Ising model on the stuffed kagome lattice, with J₁, J₁′, J₂, J₃″ and h

The infinite stuffed kagome lattice consists of the integer points (x, y), of type A where x and y are both even and B elsewhere, with metric R² = x² + xy + y². Each site has a spin σ = ±1, and H = Σ J σᵢσⱼ − Σ h σᵢ, counting each pair once, with couplings labelled by symmetry class.

class | R² | example | pairs per site
1 | 1 | (0,0) to (1,0), A–B | 3/2
1′ | 1 | (1,0) to (0,1), B–B | 3/2
2 | 3 | (0,0) to (1,1), A–B | 3/2
3″ | 4 | (−1,0) to (1,0), B–B, ends share 1 class-1 neighbour | 3/4

Bound the ground-state energy per site, E₀, for (J₁, J₁′, J₂, J₃″, h) = (−3, 3, −1, 1, 2), (3, 1, −2, 1, 4), (6, 7, 1, −1, 5), (3, 3, 1, 1, 3), (3, −1, −2, −1, 4) and (−3, 3, 1, −1, 1).

With spatial averages M = ⟨σ⟩ and C = ⟨σᵢσⱼ⟩, the energy per site is E = (3/2)J₁C₁ + (3/2)J₁′C₁′ + (3/2)J₂C₂ + (3/4)J₃″C₃″ − (1/4)hM_A − (3/4)hM_B. An inequality that holds in every state of a small cluster can be averaged over all the cluster's symmetry images. That makes it a linear constraint on these moments in any configuration, periodic or not. Below, a, b, c, … are the values on a cluster's sites, in order, and brackets give the classes of their pairs. Each step adds a constraint that the last optimum violates, and minimizes E again. The steps were picked from a wider search, with the final certificate known.

For (−3, 3, −1, 1, 2), E = −(1/2)M_A − (3/2)M_B − (9/2)C₁ + (9/2)C₁′ − (3/2)C₂ + (3/4)C₃″. Term by term, E ≥ −53/4 at the moments (M_A, M_B, C₁, C₁′, C₂, C₃″) = (1, 1, 1, −1, 1, −1).
On the pair a (−1,0), b (1,0) [types BB; in class 3″], L₁ = ⟨(1−a)(1−b)⟩ = 1 − 2M_B + C₃″ ≥ 0. It was −2 at the last optimum; now linear programming gives E ≥ −47/4 at (1, 1, 1, −1, 1, 1).
On (1,0), (0,1) [types BB; in class 1′], L₂ = ⟨(1−a)(1−b)⟩ = 1 − 2M_B + C₁′ ≥ 0. It was −2, but (1, 0, 1, −1, 1, −1) still reaches −47/4.
On (0,0), (1,1) [types AB; in class 2], L₃ = ⟨(1−a)(1+b)⟩ = 1 − M_A + M_B − C₂ ≥ 0. It was −1; now E ≥ −45/4 at (0, 0, 1, −1, 1, −1).
On the equilateral triangle a (0,0), b (1,0), c (0,1) [types ABB; ab, ac in class 1; bc in 1′], ⟨(b+c−a)²⟩ = 3 − 4C₁ + 2C₁′ ≥ 1, as the sum is odd, so L₄ = 1 − 2C₁ + C₁′ ≥ 0. It was −2; now E ≥ −27/4 at (0, 0, 0, −1, 1, −1).
On (1,0), (0,1), (1,1) [types BBB; all pairs in class 1′], (a+b+c)² ≥ 1 gives L₅ = 1 + 3C₁′ ≥ 0. It was −2; now E ≥ −65/12 at (1/3, 1/3, 1/3, −1/3, 1, −1/3).
On (0,0), (1,0), (1,1) [types ABB; ab in 1; bc in 1′; ac in 2], (b+c−a)² ≥ 1 gives L₆ = 1 − C₁ + C₁′ − C₂ ≥ 0. It was −2/3; now E ≥ −19/4 at (1, 1/3, 1/3, −1/3, 1/3, −1/3).
The certificate is E + 19/4 = (3/4)L₁ + (1/4)L₂ + (1/2)L₃ + (7/4)L₄ + (1/2)L₅ + L₆, in which no term is negative. From above, a search of periodic cells suggests σ = −1 only where 2x + y ≡ 1 mod 4 (8-site cell). Per cell 4 of 12, 8 of 12, 4 of 12 and 4 of 6 pairs are antiparallel, which matches the optimum, so E₀ = −19/4.
Relative to the ordering energy (a uniformly random configuration’s energy minus this one’s), 19/4, the gap went 179%, 147%, 147%, 137%, 42%, 14%, 0, and dropping one constraint reopens it to 11% (L₁), 42% (L₄), 21% (L₅) or 14% (L₆). Dropping just L₂ or L₃ costs nothing. For general couplings the multipliers are 3J₃″/4 on L₁, (2h − 3J₃″)/4 on L₂, h/4 on L₃, (6J₂ + h − 6J₁)/8 on L₄, (2J₁ + 4J₁′ + 2J₂ + 2J₃″ − h)/8 on L₅ and (−6J₂ − h)/4 on L₆. Varying h alone, the proof holds for 3/2 ≤ h ≤ 6. Above 6 the structure is beaten by σ = +1 everywhere, with moments (1, 1, 1, 1, 1, 1).

For (3, 1, −2, 1, 4), E = −M_A − 3M_B + (9/2)C₁ + (3/2)C₁′ − 3C₂ + (3/4)C₃″. With L₁ to L₆, E ≥ −115/12 at (1/3, 1/3, −1, −1/3, 1, −1/3).
On (0,0), (1,0) [types AB; in class 1], L₇ = ⟨(1−a)(1−b)⟩ = 1 − M_A − M_B + C₁ ≥ 0. It was −2/3; now E ≥ −107/12 at (−1/3, 1/3, −1, −1/3, 1, −1/3).
On (−1,0), (0,0), (1,0) [types BAB; ab, bc in 1; ac in 3″], (a+b+c)² ≥ 1 gives L₈ = 1 + 2C₁ + C₃″ ≥ 0. It was −4/3; now E ≥ −95/12 at (−1/3, 1/3, −1, −1/3, 1, 1).
On the sites of L₆, (a+b−c)² ≥ 1 gives L₉ = 1 + C₁ − C₁′ − C₂ ≥ 0. It was −2/3; now E ≥ −79/12 at (1/3, 1/3, −1/3, −1/3, 1, −1/3).
The certificate is E + 79/12 = L₂ + (5/6)L₅ + L₇ + (3/4)L₈ + 2L₉ + (1 − C₂). Take σ = −1 only where x − y ≡ 0 mod 3 (12-site √3×√3 cell). Per cell 12 of 18, 12 of 18, 0 of 18 and 6 of 9 pairs are antiparallel, which matches the optimum, so E₀ = −79/12.
Relative to the ordering energy, 79/12, the gap went 46%, 35%, 20%, 0, and dropping one constraint reopens it to 10% (L₂), 25% (L₅), 10% (L₇), 5.1% (L₈) or 20% (L₉). The simpler choice of σ = −1 only where 2x + y ≡ 1 mod 4 (8-site cell) has moments (1, 1/3, 1/3, −1/3, 1/3, −1/3), so the certificate's nonzero terms are L₈ = 4/3, L₉ = 4/3 and 1 − C₂ = 2/3, and it lies (3/4)·(4/3) + 2·(4/3) + 2/3 = 13/3 above the lower bound.

For (6, 7, 1, −1, 5), E = −(5/4)M_A − (15/4)M_B + 9C₁ + (21/2)C₁′ + (3/2)C₂ − (3/4)C₃″. With L₁ to L₉, E ≥ −187/12 at (−1/3, 1/3, −1, −1/3, −1, 1).
On the sites of L₄, (a+b+c)² ≥ 1 gives L₁₀ = 1 + 2C₁ + C₁′ ≥ 0. It was −4/3; now E ≥ −125/12 at (1/3, 1/3, −1/3, −1/3, −1, 1).
On the sites of L₃, L₁₁ = ⟨(1−a)(1−b)⟩ = 1 − M_A − M_B + C₂ ≥ 0. It was −2/3; now E ≥ −115/12 at (−1/3, 1/3, −1/3, −1/3, −1, 1).
On the sites of L₆, (a+b+c)² ≥ 1 gives L₁₂ = 1 + C₁ + C₁′ + C₂ ≥ 0. It was −2/3; now E ≥ −113/12 at (1/3, 1/3, −1/3, −1/3, −1/3, 1).
On the rhombus a (0,0), b (1,0), c (0,1), d (1,1) [types ABBB; ab, ac in 1; bc, bd, cd in 1′; ad in 2], ⟨(a+b+c+d−1)²⟩ = 5 − 2M_A − 6M_B + 4C₁ + 6C₁′ + 2C₂ ≥ 1, so L₁₃ = 2 − M_A − 3M_B + 2C₁ + 3C₁′ + C₂ ≥ 0. It was −4/3; now E ≥ −31/4 at (1, −1/3, −1/3, −1/3, −1/3, 1).
The certificate is E + 31/4 = (9/8)L₅ + (25/8)L₁₀ + (1/4)L₁₂ + (5/4)L₁₃ + (3/4)(1 − C₃″). Take σ = −1 only where x + y ≡ 1 mod 2 (4-site cell). Per cell 4 of 6, 4 of 6, 4 of 6 and 0 of 3 pairs are antiparallel, which matches the optimum, so E₀ = −31/4.
Relative to the ordering energy, 31/4, the gap went 101%, 34%, 24%, 22%, 0, and dropping one constraint reopens it to 29% (L₅), 54% (L₁₀), 2.2% (L₁₂) or 22% (L₁₃). For general couplings the multipliers are (4J₁′ − 2J₁ − 2J₂ − h)/8 on L₅, (6J₁ − 6J₂ − h)/8 on L₁₀, (6J₂ − h)/4 on L₁₂, h/4 on L₁₃, 0 on (1 − M_A) and −3J₃″/4 on (1 − C₃″). Varying h alone, the proof holds for 0 ≤ h ≤ 6.

For (3, 3, 1, 1, 3), E = −(3/4)M_A − (9/4)M_B + (9/2)C₁ + (9/2)C₁′ + (3/2)C₂ + (3/4)C₃″. With L₁ to L₁₃, E ≥ −15/4 at (1, −1/3, −1/3, −1/3, −1/3, −1/3).
The certificate is E + 15/4 = (3/8)L₅ + (3/4)L₈ + (3/8)L₁₀ + (3/4)L₁₂ + (3/4)L₁₃. Take σ = −1 only at (1,0), (0,1), (1,2), (1,3), with periods (2,0), (−2,4) (8-site cell). Per cell 8 of 12, 8 of 12, 8 of 12 and 4 of 6 pairs are antiparallel, which matches the optimum, so E₀ = −15/4.
Relative to the ordering energy, 15/4, dropping one constraint reopens the gap to 20% (L₅), 13% (L₈), 13% (L₁₀), 13% (L₁₂) or 27% (L₁₃). The simpler choice of σ = −1 only where x + y ≡ 1 mod 2 (4-site cell) has moments (1, −1/3, −1/3, −1/3, −1/3, 1), so the certificate's nonzero term is L₈ = 4/3, and it lies (3/4)·(4/3) = 1 above the lower bound.

For (3, −1, −2, −1, 4), E = −M_A − 3M_B + (9/2)C₁ − (3/2)C₁′ − 3C₂ − (3/4)C₃″. With L₁ to L₁₃, E ≥ −73/12 at (1/3, 1/3, −1/3, −1/3, 1, 1).
On a (0,2), b (1,0), c (3,0), d (2,1) [types ABBB; cd in 1′; ab, da in 2; bc in 3″], one of a = b, b = c, c ≠ d, d = a must fail. Their failure rates obey 2(1 − C₂)/2 + (1 − C₃″)/2 + (1 + C₁′)/2 ≥ 1, or L₁₄ = 2 + C₁′ − 2C₂ − C₃″ ≥ 0. It was −4/3; now E ≥ −6 at (0, 1/2, −1/2, 0, 1/2, 1).
On a (1,−1), b (−1,0), c (0,0), d (1,0), e (0,1) [types BBABB; ac, bc, cd, ce in 1; ad, de in 1′; ab, ae, be in a further class 2′, with R² = 3; bd in 3″], ⟨(2a−b+2c+3d+2e−3)²⟩ = 31 − 12M_A − 36M_B + 24C₁ + 24C₁′ − 6C₃″ ≥ 1, so L₁₅ = 5 − 2M_A − 6M_B + 4C₁ + 4C₁′ − C₃″ ≥ 0. It was −1; now E ≥ −23/4 at (1/5, 3/5, −1/5, 1/5, 3/5, 1).
The certificate is E + 23/4 = (1/2)L₂ + (1/2)L₇ + 3L₉ + (1/4)L₁₅ + (1/2)(1 − C₃″). Take σ = −1 on type A and σ = +1 on type B. Per cell 6 of 6, 0 of 6, 6 of 6 and 0 of 3 pairs are antiparallel, and the moments are (−1, 1, −1, 1, −1, 1), so E₀ = −23/4.
Relative to the ordering energy, 23/4, the gap went 5.8%, 4.3%, 0, and dropping one constraint reopens it to 5.0% (L₂), 5.0% (L₇), 104% (L₉) or 4.3% (L₁₅).

For (−3, 3, 1, −1, 1), E = −(1/4)M_A − (3/4)M_B − (9/2)C₁ + (9/2)C₁′ + (3/2)C₂ − (3/4)C₃″. With L₁ to L₁₅, E ≥ −65/12 at (−1/3, 1/3, 1/3, −1/3, −1, 1).
On the sites of L₁₄, one of a ≠ b, b = c, c ≠ d, d ≠ a must fail. Their failure rates obey 2(1 + C₂)/2 + (1 − C₃″)/2 + (1 + C₁′)/2 ≥ 1, or L₁₆ = 2 + C₁′ + 2C₂ − C₃″ ≥ 0. It was −4/3; now E ≥ −55/12 at (1/3, 1/3, 1/3, −1/3, −1/3, 1).
On the sites of L₁₅, ⟨(2a−b−2c+3d+2e−1)²⟩ = 23 + 4M_A − 12M_B − 24C₁ + 24C₁′ − 6C₃″ ≥ 1, so L₁₇ = 11 + 2M_A − 6M_B − 12C₁ + 12C₁′ − 3C₃″ ≥ 0. It was −4/3; now E ≥ −9/2 at (1/2, 1/6, 1/3, −1/3, −1/3, 1).
On a (0,−1), b (1,−1), c (1,0), d (2,0), e (0,1) [types BBBAB], add these lines, whose means follow the arrows:
  −d → −M_A
  −(b + c + e) → −3M_B
  cd → C₁
  ab + bc + ce → 3C₁′
  bd + de → 2C₂
  −ae → −C₃″
Over 2⁵ states the least sum is −3, so L₁₈ = 3 − M_A − 3M_B + C₁ + 3C₁′ + 2C₂ − C₃″ ≥ 0. It was −1/3; now E ≥ −53/12 at (2/3, 0, 1/3, −1/3, −1/3, 1).
The certificate is E + 53/12 = (19/8)L₄ + (7/24)L₅ + (1/2)L₁₆ + (1/4)L₁₈. Take σ = −1 only at (0,0), (0,1), (3,1), (0,2), (1,2), with periods (2,2), (−2,4) (12-site √3×√3 cell). Per cell 6 of 18, 12 of 18, 18 of 18 and 6 of 9 pairs are antiparallel, and the moments are (−1/3, 1/3, 1/3, −1/3, −1, −1/3), so E₀ = −53/12.
Relative to the ordering energy, 53/12, the gap went 23%, 3.8%, 1.9%, 0, and dropping one constraint reopens it to 58% (L₄), 13% (L₅), 15% (L₁₆) or 1.9% (L₁₈). The simpler choice of σ = −1 only at (0,1), with periods (2,0), (0,2) (4-site cell) has moments (1, 1/3, 1/3, −1/3, 1/3, 1), so the certificate's nonzero term is L₁₆ = 4/3, and it lies (1/2)·(4/3) = 2/3 above the lower bound.

The searches whose results were kept took 0.6 s.